Quantum Max Cut on a graph with 10 vertices and 17 edges, with weights

On 10 qubits, hᵢⱼ = (1 − SWAPᵢⱼ)/2 projects on a singlet. Bound the top eigenvalue λ of Σ w hᵢⱼ over the 17 edges:
w = 3 on 1–2, 2–3, 3–4, 4–5, 5–6, 8–9
w = 2 on 2–10, 5–7, 7–8, 7–10, 9–10
w = 1 on 1–9, 1–10, 3–9, 4–8, 6–7, 6–8

Bounds are rounded outwards (lower ones down, upper ones up). Percentages come from the printed bounds, and the share of λ that the matching achieves is rounded down.

Any state's score bounds λ from below. A maximum cut, {1,3,5,8,10} | {2,4,6,7,9}, misses 1–10, 6–7, and scores 32/2 as a product state. Singlets on the matching 1–2, 3–4, 5–6, 7–10, 8–9 leave 1/4 on the other edges, and score 14 + 20/4 = 19.

From above, a star of d edges has Σh ≤ (d+1)/2, so the positive parts of 2⟨h⟩ − 1 form a fractional matching. Its dual, yᵢ + yⱼ ≥ w with y = 3 on {2,4,5}, 2 on {9} and 1 on {7,8,10} (0 elsewhere), gives λ ≤ (34 + 14)/2 = 24.

Squares of Hermitian operators are nonnegative, and expand by h² = h and {hᵢⱼ, hᵢₖ} = (hᵢⱼ + hᵢₖ − hⱼₖ)/2. Images are under (1 6)(2 5)(3 4)(7 10)(8 9).
  (7 − 5h₁,₂ − 3h₂,₃ − 2h₂,₁₀)² = 49 − 32.5h₁,₂ − 22.5h₂,₃ − 16h₂,₁₀ − 7.5h₁,₃ − 5h₁,₁₀ − 3h₃,₁₀, weight 22, 2 images
  (6 − 3h₂,₃ − 4h₃,₄ − h₃,₉)² = 36 − 19.5h₂,₃ − 24h₃,₄ − 7.5h₃,₉ − 6h₂,₄ − 1.5h₂,₉ − 2h₄,₉, weight 17, 2 images
  (6 − 2h₁,₉ − h₃,₉ − 3(h₈,₉ + h₉,₁₀))² = 36 − 13h₁,₉ − 7h₃,₉ − 18(h₈,₉ + h₉,₁₀) − h₁,₃ − 3(h₁,₈ + h₁,₁₀) − 1.5(h₃,₈ + h₃,₁₀) − 4.5h₈,₁₀, weight 15, 2 images
  (7 − 2h₁,₉ − h₃,₉ − 4h₈,₉ − 3h₉,₁₀)² = 49 − 16h₁,₉ − 8.5h₃,₉ − 28h₈,₉ − 22.5h₉,₁₀ − h₁,₃ − 4h₁,₈ − 3h₁,₁₀ − 2h₃,₈ − 1.5h₃,₁₀ − 6h₈,₁₀, weight 5, 2 images
  (5 − h₂,₁₀ − 4h₇,₁₀ − 2h₉,₁₀)² = 25 − 6h₂,₁₀ − 18h₇,₁₀ − 11h₉,₁₀ − 2h₂,₇ − h₂,₉ − 4h₇,₉, weight 15, 2 images
  (3 − 2(h₁,₂ + h₁,₁₀ + h₂,₁₀))² = 9 − 6(h₁,₂ + h₁,₁₀ + h₂,₁₀), weight 18, 2 images
The weighted sum is ≥ 0, with constant 2×22×49 + 2×17×36 + 2×15×36 + 2×5×49 + 2×15×25 + 2×18×9 = 6024. Dropping non-edges, each coefficient of −h should reach 275w:
  1–2, 5–6: 22×32.5 + 18×6 = 823, short by 2 each
  1–9, 6–8: 15×13 + 5×16 = 275
  1–10, 6–7: 22×5 + 15×3 + 5×3 + 18×6 = 278
  2–3, 4–5: 22×22.5 + 17×19.5 = 826.5
  2–10, 5–7: 22×16 + 15×6 + 18×6 = 550
  3–4: 2×17×24 = 816, short by 9
  3–9, 4–8: 17×7.5 + 15×7 + 5×8.5 = 275
  7–8, 9–10: 15×18 + 5×22.5 + 15×11 = 547.5, short by 2.5 each
  7–10: 2×15×18 = 540, short by 10
  8–9: 2×15×18 + 2×5×28 = 820, short by 5
Since h ≤ 1, λ ≤ (6024 + 33)/275 < 22.0255.

Diagonalization certifies 21.14469 ≤ λ ≤ 21.14470. Measured from the lower end, the stars are 14% off and these squares 4.2%. At level k of a hierarchy, a semidefinite program finds the best sum of squares of degree-k polynomials in Paulis or swaps:
  Pauli level 1 (25 moments): λ ≤ 31.0001, 47% off
  swap level 1 (355 moments): λ ≤ 21.2611, 0.55% off
  Pauli level 2 (355 moments, 0.2 s): λ ≤ 21.1832, 0.18% off
  swap level 1 plus products of two edges (1517 moments, 3 s): λ ≤ 21.14471, <0.001% off

Uncertified ⟨h⟩ at swap level 1 (in brackets, the top eigenstate), for one edge of each symmetry class: 0.84 (0.86) on 1–2, 0.49 (0.47) on 1–9, 0.09 (0.08) on 1–10, 0.57 (0.55) on 2–3, 0.47 (0.46) on 2–10, 0.81 (0.81) on 3–4, 0.46 (0.46) on 3–9, 0.65 (0.65) on 7–8, 0.78 (0.78) on 7–10, 0.75 (0.75) on 8–9. The relaxation puts 12.002 on the 36 pairs within {1…5,7,8,9,10}, where a total spin ≥ 1/2 allows (9 − 1)(9 + 3)/8 = 12. That constraint with its symmetry images gains almost nothing.

Total spin 5 scores 0. For each lower total spin S, the top eigenvalue, and its bound from swap level 1 with ⟨hS²⟩ = S(S+1)⟨h⟩ imposed:
  S = 4, irrep [9,1], dimension 10 − 1 = 9: 6.802; bound 6.830
  S = 3, irrep [8,2], dimension 45 − 10 = 35: 12.681; bound 13.085
  S = 2, irrep [7,3], dimension 120 − 45 = 75: 17.307; bound 17.701
  S = 1, irrep [6,4], dimension 210 − 120 = 90: 19.903; bound 20.336
  S = 0, irrep [5,5], dimension 252 − 210 = 42: 21.145; bound 21.259
Only S = 0 has a bound reaching λ.

By the printed squares alone, the matching achieves 19/22.0255 ≥ 86.2% of λ.